A Delsarte–Yudin test of a Reed–Solomon code of length 9 and dimension 2 over GF(11) as a ground state of 1/(r² + 1) on S⁸⁹

N = 121 classical particles lie on the unit sphere in ℝ⁹⁰, and r is the chord between two. The energy E sums 1/(r² + 1) over all 7260 pairs, and E₀ is its minimum. The candidate is the values of all polynomials of degree below 2 over GF(11) at 9 fixed points, with each symbol replaced by a vertex of a regular simplex in ℝ¹⁰ centred at 0 and the whole vector normalized.

Bounds are rounded outwards (lower ones down, upper ones up). Unlike other decimals, differences from a bound (also as percentages) use its printed value.

Words that differ in w places have the inner product 1 − (11/90)w. Any 2 symbols determine a word, so inclusion–exclusion counts its partners as 90 at w = 8, 30 at w = 9.

With t = x·y = 1 − r²/2, a pair has f(t) = 1/(3 − 2t). The zonal polynomials of S⁸⁹ are P₁ = t, P₂ = (90t² − 1)/89, P₃ = (92t³ − 3t)/89, … Decimals are calculated from unrounded values, and then rounded.
t | partners n | f | P₂ | P₃
−1/10 | 30 | 5/16 | −1/890 | 26/11125
1/45 | 90 | 45/133 | −43/4005 | −5983/8110125
So E/N = ½ Σ n f = 42375/2128. The candidate's structure factors S_k = 1 + Σ n P_k are S₁ = 0, S₂ = 0, S₃ = 36179/36045, so it's a 2-design. Any configuration's S_k are sums of squares, and for h = Σ c_k P_k,
2E/N = 121c₀ − h(1) + Σ n (f − h) + Σ_(k≥1) c_k S_k.
A bound needs h ≤ f and c₁, c₂, … ≥ 0.

Interpolating f at its own −1/10, −1/10, 1/45, 1/45 gives Newton coefficients 5/16, 25/128, 1125/8512, 50625/566048, and h = 0.33497822 + 0.22515902 P₁ + 0.14642089 P₂ + 0.086519491 P₃. It proves E₀/N ≥ 19.86964, and misses the candidate by (c₃S₃)/2 ≈ 0.0434.

In an ideal 2-design, the 120 partners would have Σt = −1, Σt² = 31/90. Radau quadrature puts them at −1 and the root of 10710t + 59, that is at −1, −0.0055, with weights 0.34, 119.66. Let h touch f nearby. The divided differences of f at −1, 0, 0 are
order 0: 1/5, 1/3, 1/3
order 1: 2/15, 2/9
order 2: 4/45
Newton's products expand as
t + 1 = 1 + P₁
(t + 1)t = 1/90 + P₁ + (89/90) P₂
So h = 677/2025 + (2/9) P₁ + (178/2025) P₂. The slack f − h = (4/45)(t + 1)t²/(3/2 − t) is nonnegative on [−1, 1). Hence E₀/N ≥ (121c₀ − h(1))/2 = (121 × 677/2025 − 29/45)/2, and
19.90419 ≤ E₀/N ≤ 19.91307.

These bounds differ by 0.00888, which is 4.7% of the 0.187 saved over random positions. Of the slack, 84.6% comes from t = −1/10 and 15.4% from t = 1/45.

Lower degrees give 19.889 (degree 1, contacts at −0.008).